Building a superpotential for the cut-off Coulomb potential, one function at a time

In the continuum in three dimensions, H = −½∇² + V(r) in atomic units, with V(r) = −1/(r + 2). Bound the lowest level E with ℓ = 0 and with ℓ = 1 by factorizing H. Errors are relative to the binding energy.

Bounds are rounded outwards (lower ones down, upper ones up). Errors come from the printed numbers, unless stated otherwise; those marked "under" are worst cases, rounded up.

For ℓ = 0 and any φ(r), let A = d/dr − 1/r + φ. On reduced radial functions H = ½A†A + L, where L = V + ½(φ′ + 2φ/r − φ²), so E ≥ inf L (Barta), as A†A ≥ 0. If the solution of Au = 0 has a finite norm and energy, it gives the upper bound ⟨L⟩. Maximizing inf L is a convex problem. Of 27 candidate terms, each step adds the one that does best and can be rounded and proved in interval arithmetic, with near ties going to the shorter formula. A few of the others, picked by rank, are compared with it, using unrounded and uncertified optima. The tables give each step's bounds, L at a few radii, and the time to round and prove the lower bound. Errors are measured from the middle of the node count's interval.

1. Alone, r/√(1 + r²) leaves an error of 12%. Using a constant instead would make it 1.4 times as large, and using r e^(−0.2r) instead would make it 1.8 times as large. With φ = 0.35r/√(1 + r²), L = 0.525/√(1 + r²) − 1/(2 + r) − 0.06125r²/(1 + r²) − 0.175r²/(1 + r²)^(3/2) ≥ −0.14, tightest at r ≈ 3.2. Here u = r exp(−0.35√(1 + r²)).
2. Adding r e^(−0.1r) removes 87% of the error. That gain would be 98% as large with r/(100 + r²), under 1% with 1/√r and under 1% with a constant. With φ = 0.192r/√(1 + r²) + 0.0573r e^(−0.1r), L = 0.08595e^(−0.1r) − 0.002865r e^(−0.1r) − 0.001641645r²e^(−0.2r) + 0.288/√(1 + r²) − 1/(2 + r) − 0.0110016r²e^(−0.1r)/√(1 + r²) − 0.018432r²/(1 + r²) − 0.096r²/(1 + r²)^(3/2) ≥ −0.1269, tightest at r ≈ 2.9 and 6.5. Here u = r exp(−0.192√(1 + r²) + 5.73e^(−0.1r) + 0.573r e^(−0.1r)).
3. Adding a constant removes 21% of the error. That gain would be 101% as large with 1/r (a longer formula, which leaves nearly the same error), 68% with r e^(−r²) and 16% with r/√(4 + r²). With φ = 0.17r/√(1 + r²) + 0.063r e^(−0.1r) + 0.002, L = 0.002/r − 0.000002 + 0.0945e^(−0.1r) − 0.003276r e^(−0.1r) − 0.0019845r²e^(−0.2r) + 0.255/√(1 + r²) − 0.00034r/√(1 + r²) − 1/(2 + r) − 0.01071r²e^(−0.1r)/√(1 + r²) − 0.01445r²/(1 + r²) − 0.085r²/(1 + r²)^(3/2) ≥ −0.1265, tightest at r ≈ 2.3 and 7.3.
4. Adding 1/(2 + r) removes all of the error. That gain would be 79% as large with r/(100 + r²). The term r/√(1 + r²) drops out. The term r e^(−0.1r) drops out. With φ = 0.5 − 1/(2 + r), L = 0.5/r − 0.125 − 1/(r(2 + r)) − 0.5/(2 + r) ≥ −0.125, with equality at every r, so this is the exact level.

A validated node count gives −0.125000001 < E < −0.124999999.
step | lower | error | upper | error | L(0.6) | L(2.1) | L(3.9) | L(6.5) | L(10) | time
1 | −0.14 | 12% | −0.12401 | 0.79% | 0.010 | −0.129 | −0.137 | −0.124 | −0.109 | 20 ms
2 | −0.1269 | 1.5% | −0.124941 | 0.047% | −0.0887 | −0.1256 | −0.1266 | −0.1268 | −0.1238 | 40 ms
3 | −0.1265 | 1.2% | −0.124978 | 0.018% | −0.1025 | −0.1264 | −0.1252 | −0.1262 | −0.1241 | 60 ms
4 | −0.125 | under 8×10⁻⁷% | −0.1250000000 | under 8×10⁻⁷% | −0.1250000000 | −0.1250000000 | −0.1250000000 | −0.1250000000 | −0.1250000000 | 50 ms

For ℓ = 1, L = V + ½(φ′ + 4φ/r − φ²).

1. Alone, a constant leaves an error of 7.3%. Using r/√(4 + r²) instead would make it 1.3 times as large, and using 1/(20 + r) instead would make it 2.2 times as large. With φ = 0.3, L = 0.6/r − 0.045 − 1/(2 + r) ≥ −0.0705, tightest at r ≈ 6.9. Here u = r² exp(−0.3r).
2. Adding 1/(2 + r) removes 97% of the error. That gain would be 96% as large with r/(4 + r²). With φ = 0.36 − 0.72/(2 + r), L = 0.72/r − 0.0648 − 1.44/(r(2 + r)) − 0.7408/(2 + r) + 0.1008/(2 + r)² ≥ −0.06588, tightest at r ≈ 7.7. Here u = r² (2 + r)^(0.72) exp(−0.36r).
3. Adding 1/r removes 95% of the error. That gain would be 99% as large with r/√(4 + r²). With φ = 0.3623 − 0.767/(2 + r) + 0.01534/r, L = 0.0228923422/r² + 0.719042318/r − 0.065630645 − 1.52223422/(r(2 + r)) − 0.7221159/(2 + r) + 0.0893555/(2 + r)² ≥ −0.065739, tightest at r ≈ 3.3 and 8.9.

A validated node count gives −0.0657320072 < E < −0.0657320071.
step | lower | error | upper | error | L(2) | L(5) | L(8.1) | L(12) | L(20) | time
1 | −0.0705 | 7.3% | −0.06506 | 1.0% | 0.0050 | −0.0679 | −0.0699 | −0.0664 | −0.0605 | 6 ms
2 | −0.06588 | 0.23% | −0.06573154 | 0.00071% | −0.06370 | −0.06571 | −0.06587 | −0.06577 | −0.06554 | 20 ms
3 | −0.065739 | 0.011% | −0.065731991 | 0.000025% | −0.065610 | −0.0657347 | −0.0657387 | −0.0657362 | −0.0657198 | 50 ms

At step 3 the dual optimum (uncertified), the lowest-energy distribution that these terms can't rule out, puts probabilities 0.14 and 0.86 at r ≈ 3.09 and 8.92. Its ⟨r⟩ ≈ 8.10 and ⟨V⟩ ≈ −0.106 compare with the true 8.53 and −0.106.

These factorizations alone put the excitation energy between 0.0592610 and 0.0592681.